Stark shift of 2-methylfuran at 150 kV/cm

Treat 2-methylfuran (SMILES Cc1ccco1) as a rigid rotor with principal axes a, b and c, ignoring nuclear spin. Its calculated dipole (B3LYP/def2-SVPD) is 0.3 D along the a axis and 0.58 D along the b axis. With no angular momentum about the field, a state is a function of the field's direction n = (x, y, z) in the frame (a, b, c). In GHz, with its rounded rotational constants, a coupling of 0.5034 per D·kV/cm and L = −i n×∇ on the unit sphere,

H = 8.8 L_x² + 3.53 L_y² + 2.56 L_z² − 22.7x − 43.8y.

Bound its lowest eigenvalue E, and how well 150 kV/cm orients the dipole. All claims are about this model, not about experiment.

Bounds, including derived ones and any figure marked "at least", are rounded outwards (lower ones down, upper ones up), and the field term's minimum is rounded down. Gaps and percentages come from the printed bounds.

The field term alone gives E ≥ −49.3329. To use the kinetic energy, take Barta's bound E ≥ min Hψ/ψ with ψ = exp(k·n). The linear part of this local energy is (6.09k_x − 22.7)x + (11.36k_y − 43.8)y, when k_z = 0, and the rest is −8.8(n×k)_x² − 3.53(n×k)_y² − 2.56(n×k)_z². Cancelling the linear part, with k ≈ (3.73, 3.86, 0), proves E ≥ −180, worse than before. The better choice k = (0.9, 1.4, 0) has

Hψ/ψ ≈ −17.219x − 27.896y − 5.018x² + 6.451xy − 2.074y² − 20.107z².

Add 20.11(x² + y² + z² − 1), which is zero, and complete the squares:

15.09(x + 0.2137y − 0.5705)² + 17.35(y − 0.698)² + 0.0027z² − 33.472.

Done in exact fractions, this gives E ≥ −33.48.

From above, k = (1.2, 1.8, 0) has |⟨n⟩| = coth 2|k| − 1/(2|k|) = 0.769224, with |k| = 2.16333, and energy (0.769224/2.16333)(3.045·1.2² + 5.68·1.8² − 22.7·1.2 − 43.8·1.8). Hence E ≤ −29.61.

For a convergent ladder, keep the spherical harmonics up to J, and within the rest replace the field term by its minimum, about −49.3329. That lowers H and leaves only shell J + 1 coupled; higher shells lie above 2.56(J + 2)(J + 3) − 49.3329. At J = 0 the coupled levels solve E = −22.7²/[3(−43.24 − E)] − 43.8²/[3(−37.97 − E)], the rest of shell 1 lies at −37.00, and the bound is the least of all these.

J | lower | Ritz (upper) | gap/|E| | time
0 | −55 | 0 | 184% | 6 ms
1 | −43 | −23 | 67% | 7 ms
2 | −32.1 | −29.0 | 10% | 6 ms
3 | −30.03 | −29.86 | 0.57% | 7 ms
4 | −29.9455 | −29.9391 | 0.021% | 10 ms
5 | −29.94303 | −29.94286 | 0.00057% | 10 ms
6 | −29.942979 | −29.942975 | 1.3×10⁻⁵% | 10 ms

So the exponentials miss E by 12% from below and 1.1% from above, and the ladder passes them at J = 2 and J = 3. Second-order perturbation theory, −(22.7²/6.09 + 43.8²/11.36)/3 = −84.5, is too low by at least 54. Harmonic libration about the field, with quanta 15.89 and 27.53, gives half their sum less 49.3329, or −27.62, too high by at least 2.3. Taken alone, the dipole along a gives [−12.535, −12.534] and the dipole along b gives [−24.776, −24.775]; their sum is too low by at least 7.3.

E is concave in the field, and its slope against the relative field is −√(22.7² + 43.8²)⟨cos⟩, for the angle between dipole and field. At 148.5 and 151.5 kV/cm it is at least −29.55964 and −30.32689, against at most −29.94297 midway. So (−29.55964 + 29.94297)/0.01 ≤ √(22.7² + 43.8²)⟨cos⟩ ≤ (−29.94297 + 30.32689)/0.01, and for 2-methylfuran ⟨cos⟩ lies in [0.7770, 0.7783]. The last Ritz state has ⟨n⟩ = (0.425, 0.656, 0), uncertified, for a dipole along (0.46, 0.888, 0). The next eigenvalue of this H, 6.09 above E without a field, lies in [−13.59945, −13.59937] by the last row's matrices, which is 16.3435 to 16.3437 above it.

Gaps and ratios use the printed bounds unless stated. Intermediate decimals and uncertified values are each rounded from full precision. The comparisons with E use the table's best bounds, which are tighter than the worked exponentials'.